Lower bounds from smaller clusters, for a biexciton with hole masses 2 and 1 and electron masses 2 and 1.5

Four point charges move in continuous three-dimensional space, with H = Σ pᵢ²/2mᵢ + Σᵢ<ⱼ qᵢqⱼ/rᵢⱼ and ħ = 1. Particles 1 to 4 have charges +1, −1, −1, +1 and masses 2, 2, 1.5, 1. E is the bottom of the spectrum, at zero total momentum. Labels such as 12 name groups of particles. Bound E by splitting H.

Bounds are rounded outwards (lower ones down, upper ones up), with the hydrogen molecules' inverse masses rounded down. Gaps, and percentages of them, come from the printed numbers.

If H is split into pieces, E is at least the sum of their ground energies. An attraction −g/r with kinetic energy νk²/2, where the momentum k is conjugate to the separation, has the ground energy −g²/(2ν). An isolated pair has ν = 1/mᵢ + 1/mⱼ:
attracting pairs | g | ν | energy alone
12 | 1 | 1 | −0.5
13 | 1 | 7/6 | −3/7
24 | 1 | 1.5 | −1/3
34 | 1 | 5/3 | −0.3

Drop the repulsions (14, 23) and divide each particle's kinetic energy equally among its attractions. Rounded down, the pairs get ν₁₂ = 0.5; ν₁₃ = 7/12; ν₂₄ = 0.75; ν₃₄ = 5/6, so E ≥ −½[1/0.5 + 1/(7/12) + 1/0.75 + 1/(5/6)] ≥ −3.1239. Better, particle 1 gives 0.6 to 12 and 0.4 to 13; 2 gives 0.73 to 12 and 0.27 to 24; 3 gives 0.7 to 13 and 0.3 to 34; 4 gives 0.53 to 24 and 0.47 to 34. Then ν₁₂ = ν₂₄ = 0.665; ν₁₃ = 2/3; ν₃₄ = 0.67, and E ≥ −½[2 × 1/0.665 + 1/(2/3) + 1/0.67] ≥ −3.0001.

At zero total momentum p₁ can be eliminated, and any combination Σcₙpₙ with cⱼ − cᵢ = 1 (and c₁ = 0) is conjugate to the separation of i and j. A semidefinite program picks
k₁₂ = p₂ + 0.373p₃ + 0.579p₄, ν₁₂ = 0.82
k₁₃ = 0.312p₂ + p₃ + 0.505p₄, ν₁₃ = 0.897
k₂₄ = −0.272p₂ + 0.15p₃ + 0.728p₄, ν₂₄ = 1.021
k₃₄ = 0.122p₂ − 0.349p₃ + 0.651p₄, ν₃₄ = 1.068
To three decimals, Σνk² is 0.999p₂² + 1.164p₃² + 1.497p₄² + 0.997p₂·p₃ + 0.998p₂·p₄ + 0.998p₃·p₄, and twice the kinetic energy is p₂² + 1.167p₃² + 1.5p₄² + p₂·p₃ + p₂·p₄ + p₃·p₄. Unrounded, the latter minus the former is positive semidefinite. So E ≥ −½[1/0.82 + 1/0.897 + 1/1.021 + 1/1.068] ≥ −2.1251.

A triple can also keep part of a repulsion. Each takes a positive part of the kinetic form, which fixes its three ν (rounded here, with their shares of the isolated values; the rest of each is spent in triples that lack that pair). Its energy is at least inf (hφ)/φ for its Hamiltonian h and any φ > 0 (Barta). Here log φ is a polynomial of 255 terms in compactified distances, and Bernstein expansions verify the infimum. With optimized shares:
123: potential −0.56/r₁₂ − 0.64/r₁₃ + 0.66/r₂₃, with ν₁₂ = 0.5436 (54%), ν₁₃ = 0.6793 (58%), ν₂₃ = 0.1251 (11%). Its pair 13 alone would have −0.3015, and the triple is above −0.30506.
124: potential −0.44/r₁₂ − 0.6/r₂₄ + 0.56/r₁₄, with ν₁₂ = 0.4438 (44%), ν₂₄ = 0.7468 (50%), ν₁₄ = 0.1259 (8.4%). Its pair 24 alone would have −0.2410, and the triple is above −0.24253.
134: potential −0.36/r₁₃ − 0.56/r₃₄ + 0.44/r₁₄, with ν₁₃ = 0.4598 (39%), ν₃₄ = 0.8242 (49%), ν₁₄ = 0.1078 (7.2%). Its pair 34 alone would have −0.1902, and the triple is above −0.19144.
234: potential −0.4/r₂₄ − 0.44/r₃₄ + 0.34/r₂₃, with ν₂₄ = 0.6659 (44%), ν₃₄ = 0.7478 (45%), ν₂₃ = 0.0377 (3.2%). Its pair 34 alone would have −0.1294, and the triple is above −0.16661.
So E ≥ −0.30506 − 0.24253 − 0.19144 − 0.16661 ≥ −0.9057.

Alternatively, keep all six forces. At each distance R of its nuclei, a hydrogen molecule's electrons lie above the clamped curve W(R), which includes 1/R and is bounded below separately. Let −ε(s) be the resulting lower bound on the nuclear motion sk²/2 + W, so that ε(0) = 1.1746. Let 2 and 3 play the molecule's electrons, with an inverse mass of at least a = 0.5, and keep only the relative motion of 1 and 4, whose inverse masses, rounded down, add up to ν = 1.5. Scaling gives s = ν/a ≥ 3, and E ≥ −ε/a = −1.0118/0.5 ≥ −2.0236. Better, give a share θ of the whole potential to this molecule, with a = 0.5, and the rest to a second, of opposite charges, in which 1 and 4 play the electrons, with inverse mass b = 0.5. What is left lets the nuclei vibrate with s = (1.5 − 2b)/a ≥ 1 and (1.1666 − 2a)/b ≥ 0.33. So E ≥ −1.0118θ²/a − 1.0380(1 − θ)²/b, whose maximum, near θ = 0.506, is at least −1.0248. The value ε = 1.0118 isn't set by the well, but is all that is proved about W beyond R = 170.

From above, 200 correlated Gaussians give E ≤ −0.8106, in ball arithmetic. Relative to that energy:
pieces | E ≥ | gap | seconds
pairs, equal shares | −3.1239 | 285% | –
pairs, tuned shares | −3.0001 | 270% | –
pairs, mixed momenta | −2.1251 | 162% | 0.03
triples | −0.9057 | 12% | 88
one hydrogen molecule | −2.0236 | 150% | –
two hydrogen molecules | −1.0248 | 26% | –
Thus −0.9057 ≤ E ≤ −0.8106, from the row for triples. Triples close 93% of the gap that pairs leave.

The rest is uncertified. The triples' own trial energies add up to −0.9005, so up to about 5.5% of their gap comes from bounding them, and the rest from the splitting. With the repulsions dropped, the best triples would give about −2.07. In the Gaussian state the repulsion is 0.313 (14) and 0.325 (23), or 49% of the pairs' gap of 1.3145. Each triple's mean in that state exceeds its bound. The last column is the loss, relative to |E|, of the best splitting without that triple and its copies.
triple | mean | excess, over all copies | loss without it
123 | −0.28329 | 0.02177 | 28%
124 | −0.21703 | 0.02550 | 20%
134 | −0.16766 | 0.02378 | 16%
234 | −0.14262 | 0.02399 | 15%

The relaxations' optimal ⟨1/r⟩, beside the Gaussian state's:
pairs | coupling | pairs' optimum | triples' optimum | Gaussians
12 | −1 | 1.22 | 0.76 | 0.837
13 | −1 | 1.11 | 0.62 | 0.481
14 | +1 | dropped | 0.31 | 0.313
23 | +1 | dropped | 0.33 | 0.325
24 | −1 | 0.979 | 0.53 | 0.409
34 | −1 | 0.936 | 0.52 | 0.532